Gap of an XYZ ferromagnet at its factorizing field on the triangular lattice with a site on every edge

Spins ½ sit on the triangular lattice with a site on every edge (each corner site has 6 neighbours; each edge site has 2 neighbours). H sums a term h over the bonds: P + (1/2)Q, where P projects on 2|↑↑⟩ − 3|↓↓⟩ and Q on the singlet. Bound the least nonzero level Δ in the limit of large tori.

All bounds are rounded outwards (lower ones down, upper ones up). The percentage width comes from the printed bounds.

In Pauli matrices, h = 3/8 − (37/104)XX′ + (11/104)YY′ + (1/8)ZZ′ − (5/52)(Z + Z′). The two uniform products of |↑⟩ ± (√6/3)|↓⟩ have zero energy, and overlap by 1/5 per site.

Upper bounds. Call one ground state's spin 0 and the orthogonal spin 1. Then h gives 01 the energy 37/52 and 11 the energy 1/13, with amplitude 11/52 for 01 ↔ 10 and −√6/13 for 01 ↔ 11. Waves of a few flips become orthogonal to both ground states on large tori. One flip spread evenly over all sites costs 3 × 12/13 = 36/13. The normalized uniform waves of one flip on corner sites, one flip on edge sites and two on bonds have the matrix [[111/26,11√3/26,−6/13], [11√3/26,37/26,−2√3/13], [−6/13,−2√3/13,113/26]], whose lowest level gives Δ ≤ 1.24. The best one-flip Bloch wave found gives Δ ≤ 1.25. Bloch waves of all configurations within 1 move of one flip (10 per cell, 0.03 s) give 1.24, and 99.8% of the best one's weight is on single flips. Allowing up to 5 moves gains nothing in the first 3 digits.

Lower bounds come from H² ≥ γH. In H², products of disjoint bonds are ≥ 0, and adjacent ones obey {h,h′} ≥ −c(h + h′), with c set by the worse parity sector of three spins:
on ↓↑↑, ↑↓↑, ↑↑↓, ↓↓↓: h + h′ = [[29,−13,0,−24], [−13,26,−13,0], [0,−13,29,−24], [−24,0,−24,72]]/52, {h,h′} = [[416,−377,745,−1176], [−377,338,−377,624], [745,−377,416,−1176], [−1176,624,−1176,2592]]/2704, c = 0.2182 ≤ 0.219
Also (1/2)h ≤ h² ≤ h. So each bond is left with γ = 1/2 − 6 × 0.219 ≈ −0.81, which proves nothing.

Knabe's argument squares the star of bonds at each site, which counts each adjacent pair once and each h² twice. The star of 6 at corner sites has gap ≥ 0.63 and the star of 2 at edge sites has gap ≥ 0.528 (a root of 52x² − 107x + 42). Then each bond is left with γ = 0.63 + 0.528 − 1, and Δ ≥ 0.158.
The hexagons of bonds have gap ≥ 0.956. Square each instead, with weight 1/2 so that no product is overcounted, correct the count of h², and pay c for the adjacent pairs left over. Then each bond is left with γ = 1 × 0.956 − 4 × 0.219, and Δ ≥ 2/25.

A semidefinite program instead splits H² − γH, sharing out its nearby products and each P and Q among clusters so that every cluster's operator is ≥ 0:
clusters added | shapes so far | unknown weights | Δ ≥ | seconds
three connected sites | 2 | 4 | fails (≈ −0.53) | 0.01
a site with its neighbours and all their mutual bonds | 3 | 7 | 0.462 | 0.07
loops of 6 sites | 4 | 13 | 0.821 | 0.2
all connected sets of 4 | 7 | 34 | 1.01 | 0.2
all connected sets of 5 | 19 | 147 | 1.12 | 0.4
Without the products of disjoint bonds, the last row would give 0.480.

So 1.12 ≤ Δ ≤ 1.24, a width of 9.7% of the upper bound.